Local energies for two electrons on a tree of six sites

The bonds ⟨ij⟩ are 1–2, 2–3, 3–4, 3–5, 3–6. An up and a down electron hop with amplitude −t, and have energy U on the same site and V on bonded sites. Enclose the lowest eigenvalue E₀ for
  (a) t = 1; U = 3; V = −1
  (b) t = 3; U = −2; V = 3

Bounds are rounded outwards (lower ones down, upper ones up). Percentages come from the rounded numbers as printed.

(a) Let ψ depend on the particles' sites, in the order named. No off-diagonal element is positive, so by Perron–Frobenius some ground state is nonnegative and has every symmetry. Up to the site permutations (4 5 6) and (4 5), and exchanging the electrons, the amplitudes (with their weights) are ψ₁ on [1,1] (1), ψ₂ on [1,2] (2), ψ₃ on [1,3] (2), ψ₄ on [1,4] (6), ψ₅ on [2,2] (1), ψ₆ on [2,3] (2), ψ₇ on [2,4] (6), ψ₈ on [3,3] (1), ψ₉ on [3,4] (6), ψ₁₀ on [4,4] (3), ψ₁₁ on [4,5] (6). The weight w counts the configurations that share an amplitude. H is symmetric for the squared norm Σ wψ², and ⟨H⟩ = Σ wψ(Hψ)/Σ wψ². On the amplitudes, H acts as
  (Hψ)₁ = 3ψ₁ − 2ψ₂
  (Hψ)₂ = −ψ₁ − ψ₂ − ψ₃ − ψ₅
  (Hψ)₃ = −ψ₂ − 3ψ₄ − ψ₆
  (Hψ)₄ = −ψ₃ − ψ₇
  (Hψ)₅ = −2ψ₂ + 3ψ₅ − 2ψ₆
  (Hψ)₆ = −ψ₃ − ψ₅ − ψ₆ − 3ψ₇ − ψ₈
  (Hψ)₇ = −ψ₄ − ψ₆ − ψ₉
  (Hψ)₈ = −2ψ₆ + 3ψ₈ − 6ψ₉
  (Hψ)₉ = −ψ₇ − ψ₈ − ψ₉ − ψ₁₀ − 2ψ₁₁
  (Hψ)₁₀ = −2ψ₉ + 3ψ₁₀
  (Hψ)₁₁ = −2ψ₉
The row sums are 1, −4, −5, −2, −1, −7, −3, −5, −6, 1, −2, so E₀ ≥ −7 (Gershgorin).

For any positive ψ, the lowest level is a weighted average of the entry-by-entry ratios Hψ/ψ, as the overlap of ψ with that nonnegative ground state shows. So the least ratio is a lower bound (Barta), while ⟨H⟩ is an upper bound. ψ = (1, 3, 4, 2, 3, 6, 3, 5, 4, 2, 2) gives Hψ = (−3, −11, −15, −7, −9, −27, −12, −21, −18, −2, −8), with ratios of about −3, −3.67, −3.75, −3.5, −3, −4.5, −4, −4.2, −4.5, −1, −4. The least gives E₀ ≥ −9/2 = −4.5, and ⟨H⟩ = (−3 − 66 − 120 − 84 − 27 − 324 − 216 − 105 − 432 − 12 − 96)/(1 + 18 + 32 + 24 + 9 + 72 + 54 + 25 + 96 + 12 + 24) = −1485/367 ≤ −4.0463.

ψ = (2, 6, 10, 5, 7, 19, 9, 17, 14, 4, 7) gives Hψ = (−6, −25, −40, −19, −29, −80, −38, −71, −58, −16, −28), with ratios of about −3, −4.17, −4, −3.8, −4.14, −4.21, −4.22, −4.18, −4.14, −4, −4. The least gives E₀ ≥ −38/9 ≥ −4.2223, and ⟨H⟩ = (−12 − 300 − 800 − 570 − 203 − 3040 − 2052 − 1207 − 4872 − 192 − 1176)/(4 + 72 + 200 + 150 + 49 + 722 + 486 + 289 + 1176 + 48 + 294) = −7212/1745 ≤ −4.1329.

Hence −4.2223 ≤ E₀ ≤ −4.1329, a gap of 2.9% of the trial energy's depth below the best unsymmetrized configuration (at −1). Numerically (uncertified) E₀ ≈ −4.1363, so the lower bound has 96% of the slack.

(b) Now
  (Hψ)₁ = −2ψ₁ − 6ψ₂
  (Hψ)₂ = −3ψ₁ + 3ψ₂ − 3ψ₃ − 3ψ₅
  (Hψ)₃ = −3ψ₂ − 9ψ₄ − 3ψ₆
  (Hψ)₄ = −3ψ₃ − 3ψ₇
  (Hψ)₅ = −6ψ₂ − 2ψ₅ − 6ψ₆
  (Hψ)₆ = −3ψ₃ − 3ψ₅ + 3ψ₆ − 9ψ₇ − 3ψ₈
  (Hψ)₇ = −3ψ₄ − 3ψ₆ − 3ψ₉
  (Hψ)₈ = −6ψ₆ − 2ψ₈ − 18ψ₉
  (Hψ)₉ = −3ψ₇ − 3ψ₈ + 3ψ₉ − 3ψ₁₀ − 6ψ₁₁
  (Hψ)₁₀ = −6ψ₉ − 2ψ₁₀
  (Hψ)₁₁ = −6ψ₉
The row sums are −8, −6, −15, −6, −14, −15, −9, −26, −12, −8, −6, so E₀ ≥ −26.

ψ = (2, 2, 2, 1, 3, 3, 2, 5, 2, 2, 1) gives Hψ = (−16, −15, −24, −12, −36, −39, −18, −64, −27, −16, −12), with ratios −8, −7.5, −12, −12, −12, −13, −9, −12.8, −13.5, −8, −12. The least gives E₀ ≥ −27/2 = −13.5, and ⟨H⟩ = (−32 − 60 − 96 − 72 − 108 − 234 − 216 − 320 − 324 − 96 − 72)/(4 + 8 + 8 + 6 + 9 + 18 + 24 + 25 + 24 + 12 + 6) = −815/72 ≤ −11.3194.

ψ = (2, 3, 6, 3, 7, 9, 5, 18, 7, 5, 4) gives Hψ = (−22, −36, −63, −33, −86, −111, −57, −216, −87, −52, −42), with ratios of about −11, −12, −10.5, −11, −12.29, −12.33, −11.4, −12, −12.43, −10.4, −10.5. The least gives E₀ ≥ −87/7 ≥ −12.4286, and ⟨H⟩ = (−44 − 216 − 756 − 594 − 602 − 1998 − 1710 − 3888 − 3654 − 780 − 1008)/(4 + 18 + 72 + 54 + 49 + 162 + 150 + 324 + 294 + 75 + 96) = −7625/649 ≤ −11.7488.

Hence −12.4286 ≤ E₀ ≤ −11.7488, a gap of 7.0% of the trial energy's depth below the best unsymmetrized configuration (at −2). Numerically E₀ ≈ −11.7957, so the lower bound has 93% of the slack.